Tangent bounds for a 2D quantum dot with 14 electrons (10 up, 4 down) at coupling 2

In the 2D continuum and in oscillator units, 14 electrons (10 up, 4 down) have H = Σ (pᵢ² + rᵢ²)/2 + Σ 2/rᵢⱼ, with 91 pairs. Bound the lowest energy E.

Final and intermediate bounds are rounded outwards (lower ones down, upper ones up), with their coefficients rounded in the safe direction. Gaps come from the printed bounds.

1. No repulsion. The shells hold 1, 2, 3, 4 up and 1, 2, 1 down, with 24 quanta in all, so E ≥ 24 + 14 = 38.

2. One tangent. 1/r is convex in r², so 1/r ≥ 3/(2d) − r²/(2d³) for any d > 0, which leaves a solvable oscillator. The sum of rᵢⱼ² is the particle number times the sum of squared distances from the centre of mass, so only the relative modes soften, to a frequency Ω. Here Ω² = 1 − 28/d³ and the constant is 273/d. Filling shells, the relative modes give at least 37Ω. At and near the optimized d:
d = 3.35: Ω = √(1 − 28/3.35³) ≥ 0.5052 and E ≥ 1 + 37·0.5052 + 273/3.35 ≥ 101.18
d = 4.2: Ω = √(1 − 28/4.2³) ≥ 0.7887 and E ≥ 1 + 37·0.7887 + 273/4.2 ≥ 95.18

3. A tangent for each kind of pair. Take d = 3.2 for the 40 ↑↓ pairs, 3.5 for the 45 ↑↑ pairs and 3.3 for the six ↓↓ pairs.
The ↑ and ↓ clouds oscillate against each other at √(1 − 28/3.2³) ≥ 0.3814.
Within ↑ there are at least 29 quanta with zero-point motion, at √(1 − 20/3.5³ − 8/3.2³) ≥ 0.5379.
Within ↓ there are at least 7 quanta with zero-point motion, at √(1 − 8/3.3³ − 20/3.2³) ≥ 0.4087.
E ≥ 1 + 0.3814 + 29·0.5379 + 7·0.4087 + 120/3.2 + 135/3.5 + 18/3.3 ≥ 101.36.

4. A determinant. Fill the unit oscillator's orbitals, labelled by right and left circular quanta: (0,0) (1,0) (0,1) (2,0) (1,1) (0,2) (3,0) (2,1) (1,2) (0,3) for spin up; (0,0) (1,0) (0,1) (2,0) for spin down. The pair distribution follows from the form factors ⟨a|e^(ik·r)|b⟩, quoted without e^(−x/2), where x = k²/2. Each mode contributes the Laguerre polynomial Lₙ(y) on the diagonal, and the squared modulus (m!/n!)y^(n−m)[Lₘ^(n−m)(y)]² between m < n quanta, with y = x/2.
The diagonal form factors sum to 14 − 12x + 21x²/8 − x³/6, whose square is 196 − 336x + 435x²/2 − 203x³/3 + 697x⁴/64 − 7x⁵/8 + x⁶/36.
Exchange removes the sum of all squared moduli, 10 + 10x² − 5x³ + 25x⁴/12 − x⁵/3 + x⁶/36 (spin up) and 4 + 3x²/2 + x⁴/64 (spin down).
Halving the rest, Σ⟨e^(ik·rᵢⱼ)⟩ = (91 − 168x + 103x² − 94x³/3 + 211x⁴/48 − 13x⁵/48)e^(−x). By Fourier transformation, xʲe^(−x) adds to ⟨rˢ⟩ the Gaussian's value times (−s/2)(1 − s/2)…(j − 1 − s/2).
In Σ⟨1/rᵢⱼ⟩ the powers of x count as 1, 1/2, 3/4, 15/8, … times √(π/2), which gives (91 − 84 + 309/4 − 235/4 + 7385/256 − 4095/512)·√(π/2) ≤ 58.091.
No particle can lose a quantum, so the centre of mass is in its ground state, and the relative motion has the oscillator energy 24 + 13 = 37, half of it kinetic.

5. The upper bound. Stretching only the relative coordinates by t gives ⟨H⟩ ≤ 1 + 37/(2t²) + 37t²/2 + 116.19/t. At t = 1.56, E ≤ 128.11.

Result: 101.36 ≤ E ≤ 128.11. Relative to the trial energy's rise above step 1, 90.11, the gaps are 29.9% (one tangent) and 29.7% (tangents by spin). The trial state's pairs have an rms distance of 1.56·√(14·37/91) ≈ 3.72 and a mean 1/r of 0.409, where step 2's tangent at d = 3.35 credits them with 0.264.

The single tangent and the same determinant at other couplings, with gaps relative to the upper bound's rise above 38:
Coupling 0.4: 52.542 ≤ 1 + 37·√(1 − 5.6/2.6³) + 54.6/2.6 ≤ E ≤ 1 + (37/2)(1.15² + 1/1.15²) + 23.2364/1.15 ≤ 59.661, a gap of 32.9%
Coupling 1.2: 78.34 ≤ 1 + 37·√(1 − 16.8/3³) + 163.8/3 ≤ E ≤ 1 + (37/2)(1.38² + 1/1.38²) + 69.7092/1.38 ≤ 96.46, a gap of 31.0%
Coupling 3: 126.96 ≤ 1 + 37·√(1 − 42/3.7³) + 409.5/3.7 ≤ E ≤ 1 + (37/2)(1.74² + 1/1.74²) + 174.273/1.74 ≤ 163.28, a gap of 29.0%
Coupling 5: 172.58 ≤ 1 + 37·√(1 − 70/4.27³) + 682.5/4.27 ≤ E ≤ 1 + (37/2)(2² + 1/2²) + 290.455/2 ≤ 224.86, a gap of 28.0%
Coupling 10: 267.7 ≤ 1 + 37·√(1 − 140/5.27³) + 1365/5.27 ≤ E ≤ 1 + (37/2)(2.5² + 1/2.5²) + 580.91/2.5 ≤ 352.0, a gap of 26.8%